Spectral gap of a quantum graph with ten vertices and 13 wires

The wires are AB, AE, BD, BH, CE, EJ of length 1; AC, AG, CF, CG, DF, DI, FG of length 2. The Hamiltonian is −d²/dx², with ψ continuous and outgoing slopes that add up to zero at each vertex, so λ₁ = 0. Bound the gap λ₂. Which wire's length matters most?

Bounds are rounded outwards (lower ones down, upper ones up). Percentages and ratios come from the printed bounds.

Cutting BH, DI or EJ disconnects the graph, so rearrangement compares it only with an interval of the same length 20 (Nicaise): λ₂ ≥ π²/400 ≥ 0.0246.

From above, take ψ linear on each wire, with A = −1, B = 2, C = −2, D = 4, E = −2, F = 0, G = −2, H = 2, I = 7, J = −2.

wire | ℓ | ∫ψ′² | ∫ψ | ∫ψ²
AB | 1 | 9 | 1/2 | 1
AC | 2 | 1/2 | −3 | 14/3
AE | 1 | 1 | −3/2 | 7/3
AG | 2 | 1/2 | −3 | 14/3
BD | 1 | 4 | 3 | 28/3
BH | 1 | 0 | 2 | 4
CE | 1 | 0 | −2 | 4
CF | 2 | 2 | −2 | 8/3
CG | 2 | 0 | −4 | 8
DF | 2 | 8 | 4 | 32/3
DI | 2 | 9/2 | 11 | 62
EJ | 1 | 0 | −2 | 4
FG | 2 | 2 | −2 | 8/3
all | 20 | 63/2 | 1 | 120

With its mean removed, λ₂ ≤ (63/2)/(120 − 1²/20) = 630/2399 ≤ 0.2627.

On all such functions, ∫ψ′² − 0.24∫ψ² has the diagonal (2.52, 2.76, 1.94, 1.6, 2.76, 1.02, 1.02, 0.92, 0.34, 0.92) and the off-diagonals −1.04 for ℓ = 1 and −0.58 for ℓ = 2. Of its pivots 2.52, 2.33, 1.78, 1.13, 1.20, 0.219, −8.04, 0.499, 0.112, 0.260, one is negative, so these functions' gap exceeds 0.24. The rest of a general ψ vanishes at the vertices, adds its energy without a cross term, and costs at least π²/4. By Cauchy–Schwarz, 1/λ₂ ≤ 1/0.24 + 4/π², so λ₂ ≥ 0.2187. Dividing the wires into equal elements, the same two arguments give:

length | nodes | lower | upper | width/upper | time
1 | 17 | 0.2424 | 0.2487 | 2.5% | 2 ms
1/2 | 37 | 0.2433 | 0.2449 | 0.65% | 2 ms
1/4 | 77 | 0.24355 | 0.24393 | 0.16% | 9 ms
1/8 | 157 | 0.243600 | 0.243695 | 0.039% | 30 ms

On a wire of length ℓ, a solution of energy k² is fixed by its end values, which allows an exact count. The number of levels below k² is Σ⌊kℓ/π⌋ plus the number of negative Gaussian pivots of the vertex matrix with diagonal Σ cot kℓ and off-diagonals −1/sin kℓ.

Here every kℓ is below π, so only the pivots count.

k | pivots, A to J | count
0.49357 | 5.04, 4.69, 3.50, 2.22, 2.28, 0.146, −59.9, 0.951, 0.127, 0.00029 | 1
0.49358 | 5.04, 4.69, 3.50, 2.22, 2.28, 0.145, −60.0, 0.951, 0.127, −0.00021 | 2

The count alone gives 0.2436113 ≤ λ₂ ≤ 0.2436213, and its lower bound is 9.9 times the first one.

Shortening a wire cannot lower λ₂. Here each in turn loses a length of 1/2.

wire | trial ψ at its vertices | new λ₂ ≥ | new λ₂ ≤ | change of midpoint
DF | 4, 0 | 0.26542 | 0.26543 | +9.0%
AB | −1, 2 | 0.28024 | 0.28026 | +15%
DI | 4, 7 | 0.28892 | 0.28893 | +19%
BD | 2, 4 | 0.26818 | 0.26819 | +10%
CF | −2, 0 | 0.24926 | 0.24927 | +2.3%
FG | 0, −2 | 0.24834 | 0.24835 | +1.9%
AC | −1, −2 | 0.24757 | 0.24758 | +1.6%
AE | −1, −2 | 0.25002 | 0.25003 | +2.6%
AG | −1, −2 | 0.24681 | 0.24682 | +1.3%
BH | 2, 2 | 0.24709 | 0.24711 | +1.4%
CE | −2, −2 | 0.24761 | 0.24762 | +1.6%
CG | −2, −2 | 0.24811 | 0.24812 | +1.8%
EJ | −2, −2 | 0.24779 | 0.24780 | +1.7%

Among these, the largest rise is 19%, for DI.